Building a superpotential for a harmonic trap with a Gaussian plug, one function at a time

In the continuum in three dimensions, H = −½∇² + V(r) (ħ = 1, unit mass), with V(r) = r²/2 + e^(−2r²). Bound the lowest level E with ℓ = 0 and with ℓ = 1 by factorizing H. Errors are relative to the kinetic energy.

Bounds are rounded outwards (lower ones down, upper ones up). Errors come from the printed numbers, unless stated otherwise.

For ℓ = 0 and any φ(r), let A = d/dr − 1/r + φ. On reduced radial functions H = ½A†A + L, where L = V + ½(φ′ + 2φ/r − φ²), so E ≥ inf L (Barta), as A†A ≥ 0. If the solution of Au = 0 has a finite norm and energy, it gives the upper bound ⟨L⟩. Maximizing inf L is a convex problem. Of 33 candidate terms, each step adds the one that does best and can be rounded and proved in interval arithmetic, with near ties going to the shorter formula. A few of the others, picked by rank, are compared with it, using unrounded and uncertified optima. The tables give each step's bounds, L at a few radii, and the time to round and prove the lower bound. Errors are measured from the middle of the node count's interval.

1. Alone, r leaves an error of 20%. Using r/√(25 + r²) instead would make it 1.2 times as large, and using r/(25 + r²) instead would make it 1.4 times as large. With φ = 0.9r, L = 1.35 + 0.095r² + e^(−2r²) ≥ 1.542, tightest at r ≈ 1.2. Here u = r exp(−0.45r²).
2. Adding r e^(−r²) removes 90% of the error. That gain would be 60% as large with r/(1 + r²), under 1% with e^(−r) and under 1% with a constant. With φ = 0.95r − 0.42r e^(−r²), L = 1.425 + 0.04875r² − 0.63e^(−r²) + 0.819r²e^(−r²) + e^(−2r²) − 0.0882r²e^(−2r²) ≥ 1.662, tightest at r ≈ 0.84 and 1.8. Here u = r exp(−0.475r² − 0.21e^(−r²)).
3. Adding r/√(0.04 + r²) removes 15% of the error. That gain would be 48% as large with r/(0.04 + r²), under 1% with e^(−r) and under 1% with a constant. With φ = 0.964r − 0.4r e^(−r²) − 0.024r/√(0.04 + r²), L = 1.446 + 0.035352r² − 0.036/√(0.04 + r²) + 0.023136r²/√(0.04 + r²) − 0.000288r²/(0.04 + r²) + 0.012r²/(0.04 + r²)^(3/2) − 0.6e^(−r²) + 0.7856r²e^(−r²) − 0.0096r²e^(−r²)/√(0.04 + r²) + e^(−2r²) − 0.08r²e^(−2r²) ≥ 1.664, tightest at r ≈ 0.83 and 1.9.

A validated node count gives 1.6756377 < E < 1.6756378, with a kinetic energy near 0.671.
step | lower | error | upper | error | L(0.2) | L(0.7) | L(1.2) | L(1.7) | L(3) | time
1 | 1.542 | 20% | 1.6813 | 0.84% | 2.277 | 1.772 | 1.543 | 1.628 | 2.205 | 5 ms
2 | 1.662 | 2.0% | 1.675715 | 0.012% | 1.773 | 1.668 | 1.674 | 1.665 | 1.865 | 30 ms
3 | 1.664 | 1.7% | 1.675675 | 0.0056% | 1.717 | 1.669 | 1.677 | 1.667 | 1.826 | 70 ms

Refitting without one term multiplies the final unrounded error by 18 (r), 8.1 (r e^(−r²)) and 1.2 (r/√(0.04 + r²)). At step 2 the dual optimum (uncertified), the lowest-energy distribution that these terms can't rule out, puts probabilities 0.6156 and 0.3844 at r ≈ 0.8499 and 1.804. Its ⟨r⟩ ≈ 1.22 and ⟨V⟩ ≈ 0.994 compare with the true 1.21 and 1.01.

For ℓ = 1, L = V + ½(φ′ + 4φ/r − φ²).

1. Alone, r leaves an error of 4.5%. Using r/√(25 + r²) instead would make it 1.8 times as large, and using r/(25 + r²) instead would make it 2.7 times as large. With φ = 0.99r, L = 2.475 + 0.00995r² + e^(−2r²) ≥ 2.506, tightest at r ≈ 1.6. Here u = r² exp(−0.495r²).
2. Adding r e^(−r²) removes 86% of the error. That gain would be 57% as large with r/(0.25 + r²). With φ = 0.982r − 0.264r e^(−r²), L = 2.455 + 0.017838r² − 0.66e^(−r²) + 0.523248r²e^(−r²) + e^(−2r²) − 0.034848r²e^(−2r²) ≥ 2.5528, tightest at r ≈ 1.0 and 2.0. Here u = r² exp(−0.491r² − 0.132e^(−r²)).
3. Adding r/(0.25 + r²) removes 29% of the error. That gain would be 64% as large with r e^(−4r²). With φ = 0.992r − 0.2r e^(−r²) − 0.041r/(0.25 + r²), L = 2.48 + 0.007968r² − 0.1025/(0.25 + r²) + 0.040672r²/(0.25 + r²) + 0.0401595r²/(0.25 + r²)² − 0.5e^(−r²) + 0.3984r²e^(−r²) − 0.0082r²e^(−r²)/(0.25 + r²) + e^(−2r²) − 0.02r²e^(−2r²) ≥ 2.555, tightest at r ≈ 1.1 and 2.1.

A validated node count gives 2.5604583 < E < 2.5604584, with a kinetic energy near 1.20.
step | lower | error | upper | error | L(0.5) | L(1) | L(1.5) | L(2) | L(3) | time
1 | 2.506 | 4.5% | 2.5633 | 0.24% | 3.084 | 2.620 | 2.508 | 2.515 | 2.565 | 5 ms
2 | 2.5528 | 0.64% | 2.560492 | 0.0028% | 2.6486 | 2.5531 | 2.5599 | 2.5529 | 2.6160 | 30 ms
3 | 2.555 | 0.45% | 2.560476 | 0.0015% | 2.6260 | 2.5570 | 2.5596 | 2.5551 | 2.5848 | 60 ms

At step 2 the dual optimum (uncertified), the lowest-energy distribution that these terms can't rule out, puts probabilities 0.4476 and 0.5524 at r ≈ 1.050 and 1.954. Its ⟨r⟩ ≈ 1.55 and ⟨V⟩ ≈ 1.35 compare with the true 1.54 and 1.36.

These factorizations alone put the excitation energy between 0.879 and 0.897.